Three electrons on a ring with a lattice of four wells

Three electrons (ħ = m = 1) move in the continuum on a ring of circumference 8, with −4 ≤ x ≤ 4, in the potential v(x) = −cos(πx). They have the softened Coulomb repulsion w(r) = 1/√(r² + 0.0625) along the chord r = (8/π)|sin(πΔx/8)|. E is the lowest doublet without flux. What does a flux Φ of half a quantum do?

Bounds, including those on w and one-electron levels, are rounded outwards (lower ones down, upper ones up). Gaps come from the printed numbers.

The lowest one-electron levels are:
Φ | orbital | free wavenumber | energy to first order in v | certified at least
0 | 1 | 0 | 0 + 0 | −0.100
0 | 2, 3 | ±(1/4)π | 0.308 + 0 ± 0 | 0.178, 0.178
0 | 4, 5 | ±(1/2)π | 1.234 + 0 ± 0.500 | 0.709, 1.707
½ | 1, 2 | ±(1/8)π | 0.077 + 0 ± 0 | −0.029, −0.029
½ | 3, 4 | ±(3/8)π | 0.694 + 0 ± 0 | 0.489, 0.489
Dropping w gives E ≥ −2 × 0.100 + 0.178 = −0.022, and w ≥ w(8/π) ≥ 0.390 for each of three pairs raises that to 1.148.

A preliminary trial state gives E ≤ 1.87. Bazley's inequality w ≥ P[P(w + c)⁻¹P]⁻¹P − c holds for any projection P and shift c > 0. If P keeps the orbital products with energy under the cutoff 1.87 + 3c, all others stay at or above 1.87, and a finite matrix gives the bound. Projected singly, the pairs in the orbitals (1,1,2), even or odd under exchange, would trade means for harmonic means:
pair | number | ⟨w⟩ | 1/⟨1/(w + 0.05)⟩ − 0.05
(1,1) even | 1 | 0.936 | 0.615
(1,2) odd | 1.5 | 0.939 − 0.448 ≈ 0.491 | 0.462
(1,2) even | 0.5 | 0.939 + 0.448 ≈ 1.387 | 0.900
First order is about −0.022 + 0.936 + 1.5 × 0.491 + 0.5 × 1.387 ≈ 2.344. The cutoff 2.02 keeps 25 doublets and gives 1.817.

Rayleigh–Ritz gives upper bounds, and gaps are relative to w's effect, 1.88.
c | cutoff | states | lower | upper | gap | time
0.05 | 2.02 | 25 | 1.817 | 1.882 | 3.5% | 30 ms
0.7 | 3.97 | 69 | 1.846 | 1.866 | 1.1% | 30 ms
2 | 7.87 | 176 | 1.8560 | 1.8603 | 0.23% | 60 ms
5 | 16.87 | 576 | 1.85845 | 1.85946 | 0.054% | 0.19 s
10 | 31.87 | 1474 | 1.85904 | 1.85926 | 0.012% | 1.4 s
At the fixed cutoff 16.87, c = 0.25 gives 1.85622, c = 2.5 gives 1.85791, c = 5 gives 1.85845 and c = 5.5 gives only the omitted states' 16.87 − 3 × 5.5 = 0.37. Altogether 1.85904 ≤ E ≤ 1.85926.

The same method encloses the other states.
state | bound without w | main orbitals and weight | lower | upper | minus E
lowest quartet at Φ = 0 | 0.256 | degenerate | 1.846162 | 1.846189 | [−0.013098, −0.012851]
lowest doublet at Φ = ½ | −0.087 | degenerate | 1.79672 | 1.79695 | [−0.06254, −0.06209]
lowest quartet at Φ = ½ | 0.431 | degenerate | 2.023786 | 2.023812 | [0.164526, 0.164772]
The flux lowers the ground state by between 0.049212 and 0.049469. The ground state is a quartet at Φ = 0 and a doublet at Φ = ½.

Other repulsions give:
w | ground state at Φ = 0 | at Φ = ½ | shift
0.1/√(r² + 0.0625) | doublet [0.20754, 0.20771] | doublet [0.14218, 0.14235] | [−0.06553, −0.06519]
0.25/√(r² + 0.0625) | doublet [0.52299, 0.52362] | doublet [0.45801, 0.45864] | [−0.06561, −0.06435]
0.5/√(r² + 0.0625) | doublet [0.99891, 0.99985] | doublet [0.93498, 0.93594] | [−0.06487, −0.06297]
1.5/√(r² + 0.0625) | quartet [2.62533, 2.62545] | doublet [2.60585, 2.60672] | [−0.01960, −0.01861]